Glauber dynamics of a lattice gas on the pyrochlore lattice

Every site of the pyrochlore lattice (each site has 6 neighbours) has a particle (●) or none (○). A configuration's weight has a factor 1/2 per bond with both ends occupied and 1/2 per particle. At rate 1 each site is redrawn given the rest. Bound the generator's least nonzero decay rate Δ, for all large periodic systems whose sides are multiples of 6 cells.

All bounds and ranges are rounded outwards (lower limits down, upper ones up). The percentage width comes from the printed bounds.

Dobrushin's bound. A one-site difference between two coupled copies heals at rate 1. It spreads to a neighbour no faster than its influence, the total variation by which it changes that neighbour's law. So Δ ≥ 1 − Σ influence. Throughout, outside neighbours are treated as independent, even if shared or adjacent, which only adds cases. A site's law, as one neighbour (the partner) changes, with one row for each value of its odds:
other neighbours | odds ●:○ without the partner | P(●) if the partner is ●, ○ | influence
●●●●● | 1:64 | 1/129, 1/65 | 64/8385
●●●●○ | 1:32 | 1/65, 1/33 | 32/2145
●●●○○ | 1:16 | 1/33, 1/17 | 16/561
●●○○○ | 1:8 | 1/17, 1/9 | 8/153
●○○○○ | 1:4 | 1/9, 1/5 | 4/45
○○○○○ | 1:2 | 1/5, 1/3 | 2/15
Here 1 − (6·2/15) gives Δ ≥ 1/5.

Pairs. Minus the generator is a sum H of projectors hₓ = 1 − (conditional average over site x), which commute unless adjacent, so H² ≥ H + Σ{h,h′} over bonds. Also {h,h′} ≥ −c(h + h′), with c the two sites' maximal correlation given the rest. The largest distinct values:
their odds without each other | joint weights | c²
1:2, 1:2 | [[1,4], [4,8]] | 8²/(5·12·5·12) = 4/225
So the largest c equals the largest influence, and this gains nothing on Dobrushin.

The coefficient of h may depend on the other sites, which h leaves alone. An exact check shows {h,h′} + ah + a′h′ ≥ 0 with these a, listed by the site's odds without its partner, for partner ●, ○:
1:64 → 0.08, 0.01; 1:32 → 0.12, 0.02; 1:16 → 0.15, 0.03; 1:8 → 0.18, 0.05; 1:4 → 0.22, 0.08; 1:2 → 0.25, 0.11
Over its bonds, a site's a add up to 6·0.08 = 0.48 amid ●●●●●●; 0.01 + 5·0.12 = 0.61 amid ●●●●●○; 2·0.02 + 4·0.15 = 0.64 amid ●●●●○○; 3·0.03 + 3·0.18 = 0.63 amid ●●●○○○; 4·0.05 + 2·0.22 = 0.64 amid ●●○○○○; 5·0.08 + 0.25 = 0.65 amid ●○○○○○; 6·0.11 = 0.66 amid ○○○○○○. The largest possible sum is 0.66, so Δ ≥ 0.34.

Clusters. A semidefinite program shares the products in H² among the bonds and the connected sets of k sites, so that each set's Σb{h,h′} + Σah is ≥ 0 for every boundary. Then Δ ≥ 1 − Σa, summed over the sets that contain a site.
k | shapes | boundary cases | Δ ≥ (each a constant) | Δ ≥ (each a depends on the neighbours) | unknowns in the latter | seconds
2 | 1 | 21 | 0.199 | 0.398 | 12 | 0.08
3 | 2 | 161 | 0.601 | 0.655 | 57 | 0.7
4 | 3 | 881 | 0.738 | 0.761 | 125 | 24
Without the positive products of non-neighbours, k = 4 gives 0.761.

Upper bound. Δ ≤ ⟨H²⟩/⟨H⟩ for any test function. Take Σεₓuₓ, with u = 1, 0 on ●, ○ and ε having phases in multiples of π/3 whose differences have mean cosine −1/3 (averaging over the pattern's symmetric images gives every such bond that mean). With dₓ = hₓuₓ, the ratio is 1 + 2Σ_bonds Re(ε*ε′)⟨dd′⟩/Σ_sites |ε|²⟨d²⟩. Each average lies between its extremes over all boundary conditions of a surrounding patch:
patch | ⟨d²⟩ | ⟨dd′⟩ | Δ ≤
10 sites (0.03 s) | 0.133 to 0.196 | 0.0118 to 0.0237 | 0.880
14 sites (0.06 s) | 0.134 to 0.186 | 0.0119 to 0.0216 | 0.873
20 sites (1 s) | 0.136 to 0.169 | 0.0121 to 0.0191 | 0.857
Per cell, the last is 1 + (−8·0.0121)/(4·0.169). So 0.761 ≤ Δ ≤ 0.857, a width of 11% of the upper bound.